The magnetization curve of a spin-½ Heisenberg strip with three sites, three pentagons and two hexagons per cell

Each cell n ∈ ℤ has spins aₙ, bₙ and cₙ of length ½ (ħ = 1), and

H = H₀ − h Sᶻ_total, with H₀ = Σₙ [aₙ·bₙ + cₙ·aₙ₊₂ + aₙ·aₙ₊₁ + bₙ·cₙ + bₙ·cₙ₊₁].

Bound M, the ground state's Sᶻ per cell, for h ≥ 0.

Bounds on energies, M and h are rounded outwards (lower ones down, upper ones up). Widths come from the printed bounds.

Let e(h) be the ground-state energy per cell. At h = 2.1, the translates of

K = a₂·b₂ + c₁·a₃ + a₂·a₃ + 0.5 b₁·c₁ + 0.5 b₂·c₂ + b₁·c₂ − 1.05 aᶻ₂ − 1.05 aᶻ₃ − 1.15 bᶻ₁ − 0.95 bᶻ₂ − 0.95 cᶻ₁ − 1.15 cᶻ₂

add up to H. The lowest sectors of K begin at −2.463 for total Sᶻ = 0 (20 states), −2.8542 for 1 (15), −2.645 for 2 (6) and −1.9 for 3 (1). So e(2.1) ≥ −2.855.

Below, L ≤ e comes in the same way from clusters of up to ten spins, with the best added operator that cancels between translates. These are separate certificates, which are not printed, and L(2.1) = −2.369 improves on the bound from K. A matrix-product state with ⟨H₀⟩ ≤ ε and magnetization m (both rounded safely) gives e ≤ U = ε − hm, rounded up. Reversing all spins shows that M ≥ 0 for h > 0. A ground state at h is a trial state at h′, so (h′ − h)M ≤ U(h) − L(h′), and the best h′ on each side gives the last column. A cluster certificate proves M = 1.5 for h > 3.281.

h | ε | m | U | L | proved M
0 | −1.4988 | 0 | −1.4988 | −1.606 | within ±0.26
0.3 | −1.4827 | 0.0786 | −1.5062 | −1.618 | 0 to 0.37
0.6 | −1.4406 | 0.1751 | −1.5456 | −1.657 | 0 to 0.48
0.9 | −1.3249 | 0.328 | −1.6201 | −1.724 | 0.01 to 0.60
1.2 | −1.1502 | 0.5 | −1.7502 | −1.833 | 0.15 to 0.69
1.5 | −1.045 | 0.5734 | −1.9051 | −1.979 | 0.30 to 0.78
1.8 | −0.9084 | 0.6561 | −2.0893 | −2.16 | 0.42 to 0.92
2.1 | −0.7294 | 0.7477 | −2.2995 | −2.369 | 0.53 to 1.10
2.4 | −0.0155 | 1.0734 | −2.5916 | −2.639 | 0.74 to 1.22
2.7 | 0.2113 | 1.1622 | −2.9266 | −2.957 | 0.95 to 1.29
3 | 0.5324 | 1.2746 | −3.2914 | −3.323 | 1.11 to 1.37
3.3 | 1.25 | 1.5 | −3.7 | −3.7 | 1.5

The trial magnetization rises at every step of this grid until it saturates.

At h = 1.5, the rows 0.9 and 2.1 give (−1.724 + 1.9051)/0.6 ≤ M ≤ (−1.9051 + 2.369)/0.6. That interval depends on the cluster (a run of sites in the order a₁, b₁, c₁, a₂, …) as follows. The row b₁…a₃ beats the −2.855 of K on the same cluster, because K has only simple weights and no other added operator.

best of up to three clusters of each length, by the sum of both L | L(0.9) | L(2.1) | M(1.5) | width, as a part of saturation | time
b₁…a₃ | −2.25001 | −2.604 | 0 to 1.17 | 78% | 0.2 s
c₁…c₃ | −1.924 | −2.492 | 0 to 0.98 | 65% | 0.2 s
c₁…a₄ | −1.832 | −2.418 | 0.12 to 0.86 | 49% | 0.4 s
b₁…a₄ | −1.762 | −2.391 | 0.23 to 0.81 | 39% | 1 s
first table (up to 10 spins) | −1.724 | −2.369 | 0.30 to 0.78 | 32% | 11 s

The rounded table can't prove an exactly flat plateau, but it limits how wide one can be. A state of magnetization M has ⟨H₀⟩ ≥ L + hM for every row of the first table. To be a ground state it must lie at or below every trial energy, which is possible only between the fields listed here for chosen values of M.

M | ⟨H₀⟩ ≥ | lowest h | highest h
0 | −1.606 | 0 | (−1.3249 + 1.606)/0.328 ≤ 0.86
1/2 | −1.229 | (−1.229 + 1.4406)/(0.5 − 0.1751) ≥ 0.65 | (−0.7294 + 1.229)/(0.7477 − 0.5) ≤ 2.02
1 | −0.239 | (−0.239 + 0.9084)/(1 − 0.6561) ≥ 1.94 | (0.2113 + 0.239)/(1.1622 − 1) ≤ 2.78